Sturmian bounds for H₁₇¹⁶⁺ as a capped octagonal antiprism

Nuclei 1–8 (charge 1) are at height z = 0.36, 0.78 from the z axis, at azimuths 0°, 45°, …, 315°; nuclei 9–16 (charge 1) are at height z = −0.36, 0.78 from the z axis, at azimuths 22.5°, 67.5°, …, 337.5°; nucleus 17 (charge 1) is at (0,0,0.84). They are held fixed. An electron in ℝ³, at distances r₁, …, r₁₇ from them, has H = −½Δ − 1/r₁ − … − 1/r₁₇ in atomic units. We enclose its ground energy E.

Bounds are rounded outwards (lower ones down, upper ones up), and the ratios Mv/v up for E's lower bound and down for its upper one. Gaps and percentages of −E come from the printed bounds.

The point group C₈v makes the sites within {1–8} and {9–16} equivalent. The table gives the distances Rᵢⱼ, the potential of the other charges Zⱼ, and ⟨H⟩ (rounded up) in each nucleus's own 1s orbital. Distances, overlaps and matrices are shown rounded, but used unrounded.
site | to 1–8 | to 9–16 | to 17 | Σ Zⱼ/Rᵢⱼ | 1s energy
1 | 0.597 (×2), 1.10 (×2), 1.44 (×2), 1.56 | 0.782 (×2), 1.13 (×2), 1.48 (×2), 1.69 (×2) | 0.916 | 15.1 | −11.3
9 | 0.782 (×2), 1.13 (×2), 1.48 (×2), 1.69 (×2) | 0.597 (×2), 1.10 (×2), 1.44 (×2), 1.56 | 1.43 | 14.8 | −11.2
17 | 0.916 (×8) | 1.43 (×8) | – | 14.3 | −11.3
Site 1 gives E ≤ −11.3, and merging all 17 units of charge gives E ≥ −144.5.

In the inner product of −½Δ + k²/2, k/rᵢ = Σₙ Pᵢₙ/n, where Pᵢₙ projects on the n² Sturmians of shell n about site i (hydrogen orbitals, all with exponent k). So H ≥ −k²/2 exactly when K = Σ ZᵢPᵢₙ/n is at most k (Birman–Schwinger). Past shell N, replacing 1/n by 1/(N+1) raises K and gives a lower bound on E, while replacing it by 0 gives an upper bound. As Σₙ Pᵢₙ = 1, either leaves a finite matrix.

For N = 1, K ≤ 8.5 + ½Σ ZᵢPᵢ₁, and that sum's nonzero eigenvalues are those of Mᵢⱼ = S(Rᵢⱼ)Zⱼ, with the overlap S(R) = (1+kR)e^(−kR). For a positive v, the top one lies between the least and greatest (Mv)ᵢ/vᵢ (Collatz–Wielandt). At k = 9.2, S(0.597) = 0.027, S(0.782) = 0.0062, S(0.916) = 0.0021 and the rest are under 0.0005. Here are M, with its columns summed over equivalent sites, and a v:
M | 1–8 | 9–16 | 17 | v | Mv/v
1 | 1.054 | 0.013 | 0.002 | 1 | 1.070
9 | 0.013 | 1.054 | <0.001 | 1 | 1.068
17 | 0.017 | <0.001 | 1 | 1 | 1.017
So K ≤ 8.5 + 1.070/2 ≤ 9.2, and E ≥ −42.32.
For the upper bound, K ≥ Σ ZᵢPᵢ₁. At k = 3.2, S(0.597) = 0.431, S(0.782) = 0.287, S(0.916) = 0.210, S(1.10) = 0.133, S(1.13) = 0.125, S(1.43) = 0.057, S(1.44) = 0.056, S(1.48) = 0.050, S(1.56) = 0.041 and S(1.69) = 0.029. Here are M, with its columns summed over equivalent sites, and a v:
M | 1–8 | 9–16 | 17 | v | Mv/v
1 | 2.279 | 0.981 | 0.210 | 5 | 3.428
9 | 0.981 | 2.279 | 0.057 | 5 | 3.306
17 | 1.678 | 0.458 | 1 | 4 | 3.669
So K reaches 3.306 ≥ 3.2, and E ≤ −5.12.

More shells, with k tuned, give these bounds in interval arithmetic. Only functions invariant under C₈v are needed, as the ground state is positive.
N | functions | tail 17/(N+1) | lower | upper | gap/(−E) | time
1 | 3 | 17/2 | −40.9 | −5.3 | 209% | 60 ms
2 | 11 | 17/3 | −22.3 | −9.3 | 76% | 50 ms
3 | 26 | 17/4 | −18.1 | −13.0 | 30% | 40 ms
4 | 50 | 17/5 | −17.3 | −15.5 | 11% | 40 ms
6 | 133 | 17/7 | −17.095 | −17.010 | 0.50% | 70 ms
8 | 276 | 17/9 | −17.083 | −17.062 | 0.12% | 0.1 s
12 | 816 | 17/13 | −17.0779 | −17.0721 | 0.034% | 1.2 s
16 | 1804 | 1 | −17.0767 | −17.0741 | 0.015% | 7.4 s
From N = 8 to 16 the gap falls like N^−3.0. The upper bound passes site 1's −11.3 by N = 3. An uncertified Ritz calculation in 546 Gaussians gives −17.0748.

A cut only misprices the weight beyond it. Here, uncertified, are the N = 16 trial state's weights ⟨Pᵢₙ⟩ in percent, the Gaussians' ⟨1/rᵢ⟩ = −∂E/∂Zᵢ, and the same derivative of the N = 2 lower bound.
site | n=1 | 2 | 3 | 4 | 5 | 6 | n>6 | ⟨1/rᵢ⟩ | at N=2
1 | 5.8 | 19.2 | 30.2 | 26.2 | 13.5 | 4.0 | 1.1 | 1.17 | 2.19
9 | 4.3 | 15.7 | 28.4 | 28.6 | 16.6 | 5.1 | 1.3 | 1.09 | 2.13
17 | 4.9 | 19.2 | 34.9 | 29.2 | 9.9 | 1.2 | 0.7 | 1.18 | 1.95
So ⟨−½Δ⟩ ≈ −17.07 + 8×1.17 + 8×1.09 + 1.18 ≈ 2.2. Cutting only some sites from 12 shells to 2 drops the lower bound from −17.08 to −19.12 for {9–16} (12% of −E), −18.74 for {1–8} (9.7%) and −17.23 for {17} (0.88%).

Taking one nucleus away, with the others fixed, releases its repulsion less the rise in E:
removed | N | new E | repulsion lost | net energy released
1 | 6 | [−16.024, −15.948] | [15.1483, 15.1484] | [14.019, 14.099]
9 | 6 | [−16.086, −16.010] | [14.7551, 14.7552] | [13.688, 13.768]
17 | 16 | [−15.9675, −15.9648] | [14.3245, 14.3246] | [13.2126, 13.2180]
Losing nucleus 1 provably releases most among these.